A sum of squares for free fermions on a graph of seven sites and nine bonds

The c are fermion operators, and n = c†c. There are N particles. Enclose the lowest eigenvalue E₀ of
  (a) H = n₃ + n₄ + n₅ − (2c†₁c₂ + 2c†₂c₃ + 2c†₂c₄ + 2c†₂c₅ + 2c†₂c₆ + 2c†₃c₆ + 2c†₄c₆ + 2c†₅c₆ + 2c†₆c₇ + h.c.); N = 3
  (b) H = −n₁ − n₇ + (2c†₁c₂ + 2c†₂c₃ + 2c†₂c₄ + 2c†₂c₅ + 2c†₂c₆ + 2c†₃c₆ + 2c†₄c₆ + 2c†₅c₆ + 2c†₆c₇ + h.c.); N = 3

Bounds are rounded outwards (lower ones down, upper ones up). Unless stated otherwise, percentages come from the rounded numbers as printed.

(a) The aim is to write the energy as a constant plus squares A†A, whose means cannot be negative. H is unchanged by complex conjugation and the site permutations (3 4 5), (3 4) and (1 7)(2 6). Average the ground state over the group that these generate, and write ≃ between operators that then have equal means. Then H ≃ 3n₃ − 8c†₁c₂ − 24c†₂c₃ − 4c†₂c₆. Take
  A₁ = c₁ − 5c₃ − 5c₄ + 7c₆ − 4c₇
    A₁†A₁ = n₁ + 25n₃ + 25n₄ + 49n₆ + 16n₇ − (5c†₁c₃ + 5c†₁c₄ − 7c†₁c₆ + 4c†₁c₇ − 25c†₃c₄ + 35c†₃c₆ − 20c†₃c₇ + 35c†₄c₆ − 20c†₄c₇ + 28c†₆c₇ + h.c.) ≃ 17n₁ + 49n₂ + 50n₃ − 56c†₁c₂ + 60c†₁c₃ + 14c†₁c₆ − 8c†₁c₇ − 140c†₂c₃ + 50c†₃c₄
  A₂ = 2c†₁ − 7c†₂ − 5c†₃ − 5c†₄ − 5c†₅ − 11c†₆ − 8c†₇
    A₂†A₂ = 313 − 4n₁ − 49n₂ − 25n₃ − 25n₄ − 25n₅ − 121n₆ − 64n₇ + (14c†₁c₂ + 10c†₁c₃ + 10c†₁c₄ + 10c†₁c₅ + 22c†₁c₆ + 16c†₁c₇ − 35c†₂c₃ − 35c†₂c₄ − 35c†₂c₅ − 77c†₂c₆ − 56c†₂c₇ − 25c†₃c₄ − 25c†₃c₅ − 55c†₃c₆ − 40c†₃c₇ − 25c†₄c₅ − 55c†₄c₆ − 40c†₄c₇ − 55c†₅c₆ − 40c†₅c₇ − 88c†₆c₇ + h.c.) ≃ 313 − 68n₁ − 170n₂ − 75n₃ − 148c†₁c₂ − 180c†₁c₃ − 68c†₁c₆ + 32c†₁c₇ − 540c†₂c₃ − 154c†₂c₆ − 150c†₃c₄
  (Σn − 3) ≃ −3 + 2n₁ + 2n₂ + 3n₃, whose mean is 0
Let W = 3A₁†A₁ + A₂†A₂ + 12(Σn − 3), and compare it with the energy term by term:
operator | coefficient in W | in 40H
c†₁c₂ | 3·(−56) − 148 = −316 | −320
c†₂c₃ | 3·(−140) − 540 = −960 | −960
c†₂c₆ | −154 | −160
n₃ | 3·50 − 75 + 12·3 = 111 | 120
n₁ | 3·17 − 68 + 12·2 = 7 | 0
c†₁c₃ | 3·60 − 180 = 0 | 0
c†₁c₆ | 3·14 − 68 = −26 | 0
c†₁c₇ | 3·(−8) + 32 = 8 | 0
c†₃c₄ | 3·50 − 150 = 0 | 0
n₂ | 3·49 − 170 + 12·2 = 1 | 0
1 | 313 + 12·(−3) = 277 | 0
So 40H ≃ W − 277 − 7n₁ − n₂ + 9n₃ − 4c†₁c₂ + 26c†₁c₆ − 8c†₁c₇ − 6c†₂c₆. As ⟨W⟩ ≥ 0 and products of n's have means in [0, 1] and the other terms in [−½, ½], E₀ ≥ (−277 − 7 − 1 − 2 − 13 − 4 − 3)/40 = −7.675.

For an upper bound, take the product (unnormalized; a ket lists its sites' occupations, and its own creation operators stand in the order of those sites):
  |1⟩ on site 1
  |110000⟩ + |101000⟩ + |100100⟩ + 5|100010⟩ + 7|100001⟩ + 2|010010⟩ + 4|010001⟩ + 2|001010⟩ + 4|001001⟩ + 2|000110⟩ + 4|000101⟩ + 6|000011⟩ on sites 2, 3, 4, 5, 6 and 7, with ⟨c†₂c₃⟩ = ⟨c†₂c₄⟩ = ⟨c†₂c₅⟩ = 38/173, ⟨c†₂c₆⟩ = 36/173, ⟨c†₃c₆⟩ = ⟨c†₄c₆⟩ = ⟨c†₅c₆⟩ = 29/173, ⟨c†₆c₇⟩ = 59/173, ⟨n₃⟩ = ⟨n₄⟩ = ⟨n₅⟩ = 21/173
The blocks are created one after another. Between two of them, hopping has mean 0, and densities are independent. This gives −12·(38/173) − 4·(36/173) − 12·(29/173) − 4·(59/173) = −1184/173 from the hopping and 3·(21/173) = 63/173 from the site terms. So ⟨H⟩ = −1121/173 ≤ −6.4797.

Hence −7.675 ≤ E₀ ≤ −6.4797, a gap of 17% of the energy that the trial state gains by hopping (6.844). Numerically (uncertified) E₀ ≈ −7.1617, so the upper bound has 57% of the slack. Of the unrounded lower bound's slack in the ground state, in shares rounded to add up, the squares in turn hold 4%, 8%, and the leftover terms 88%.

(b) Average as before. Then H ≃ −2n₁ + 8c†₁c₂ + 24c†₂c₃ + 4c†₂c₆. Take
  A₁ = c₁ − 4c₂ − 6c₃ − 5c₄ − 8c₆ − 4c₇
    A₁†A₁ = n₁ + 16n₂ + 36n₃ + 25n₄ + 64n₆ + 16n₇ − (4c†₁c₂ + 6c†₁c₃ + 5c†₁c₄ + 8c†₁c₆ + 4c†₁c₇ − 24c†₂c₃ − 20c†₂c₄ − 32c†₂c₆ − 16c†₂c₇ − 30c†₃c₄ − 48c†₃c₆ − 24c†₃c₇ − 40c†₄c₆ − 20c†₄c₇ − 32c†₆c₇ + h.c.) ≃ 17n₁ + 80n₂ + 61n₃ + 56c†₁c₂ + 66c†₁c₃ + 16c†₁c₆ − 8c†₁c₇ + 264c†₂c₃ + 64c†₂c₆ + 60c†₃c₄
  A₂ = 6c†₁ − 9c†₂ + 3c†₃ + 3c†₄ + 4c†₅ − c†₇
    A₂†A₂ = 152 − 36n₁ − 81n₂ − 9n₃ − 9n₄ − 16n₅ − n₇ + (54c†₁c₂ − 18c†₁c₃ − 18c†₁c₄ − 24c†₁c₅ + 6c†₁c₇ + 27c†₂c₃ + 27c†₂c₄ + 36c†₂c₅ − 9c†₂c₇ − 9c†₃c₄ − 12c†₃c₅ + 3c†₃c₇ − 12c†₄c₅ + 3c†₄c₇ + 4c†₅c₇ + h.c.) ≃ 152 − 37n₁ − 81n₂ − 34n₃ + 108c†₁c₂ − 100c†₁c₃ − 18c†₁c₆ + 12c†₁c₇ + 180c†₂c₃ − 66c†₃c₄
  (Σn − 3) ≃ −3 + 2n₁ + 2n₂ + 3n₃, whose mean is 0
Let W = 3A₁†A₁ + 2A₂†A₂ − 39(Σn − 3):
operator | in W | in 48H
c†₁c₂ | 3·56 + 2·108 = 384 | 384
c†₂c₃ | 3·264 + 2·180 = 1152 | 1152
c†₂c₆ | 3·64 = 192 | 192
n₁ | 3·17 + 2·(−37) − 39·2 = −101 | −96
c†₁c₃ | 3·66 + 2·(−100) = −2 | 0
c†₁c₆ | 3·16 + 2·(−18) = 12 | 0
c†₁c₇ | 3·(−8) + 2·12 = 0 | 0
n₂ | 3·80 + 2·(−81) − 39·2 = 0 | 0
n₃ | 3·61 + 2·(−34) − 39·3 = −2 | 0
c†₃c₄ | 3·60 + 2·(−66) = 48 | 0
1 | 2·152 − 39·(−3) = 421 | 0
So 48H ≃ W − 421 + 5n₁ + 2n₃ + 2c†₁c₃ − 12c†₁c₆ − 48c†₃c₄. Thus E₀ ≥ (−421 − 1 − 6 − 24)/48 = −113/12 ≥ −9.4167.

For an upper bound, fill the orthogonal orbitals (−3, 4, 0, 0, 0, −4, 3), (0, −1, 1, 1, 1, −1, 0) and (1, 0, 0, 0, 0, 0, 1). Then γᵢⱼ = ⟨c†ᵢcⱼ⟩ is the sum of vᵢvⱼ/|v|² over the orbitals v, so γ₁₁ = γ₇₇ = 17/25, γ₂₂ = γ₆₆ = 13/25, γ₃₃ = γ₄₄ = γ₅₅ = 1/5, γ₁₂ = γ₆₇ = −6/25, γ₂₃ = γ₂₄ = γ₂₅ = γ₃₆ = γ₄₆ = γ₅₆ = −1/5, γ₂₆ = −3/25. This gives 8·(−6/25) + 24·(−1/5) + 4·(−3/25) = −36/5 from the hopping and −2·(17/25) = −34/25 from the site terms. So ⟨H⟩ = −8.56.

Hence −9.4167 ≤ E₀ ≤ −8.56, a gap of 12% of the energy that the trial state gains by hopping (7.2). Numerically E₀ ≈ −8.8958, so the lower bound has 61% of the slack. The squares hold 1%, 9%, and the leftover terms 90%.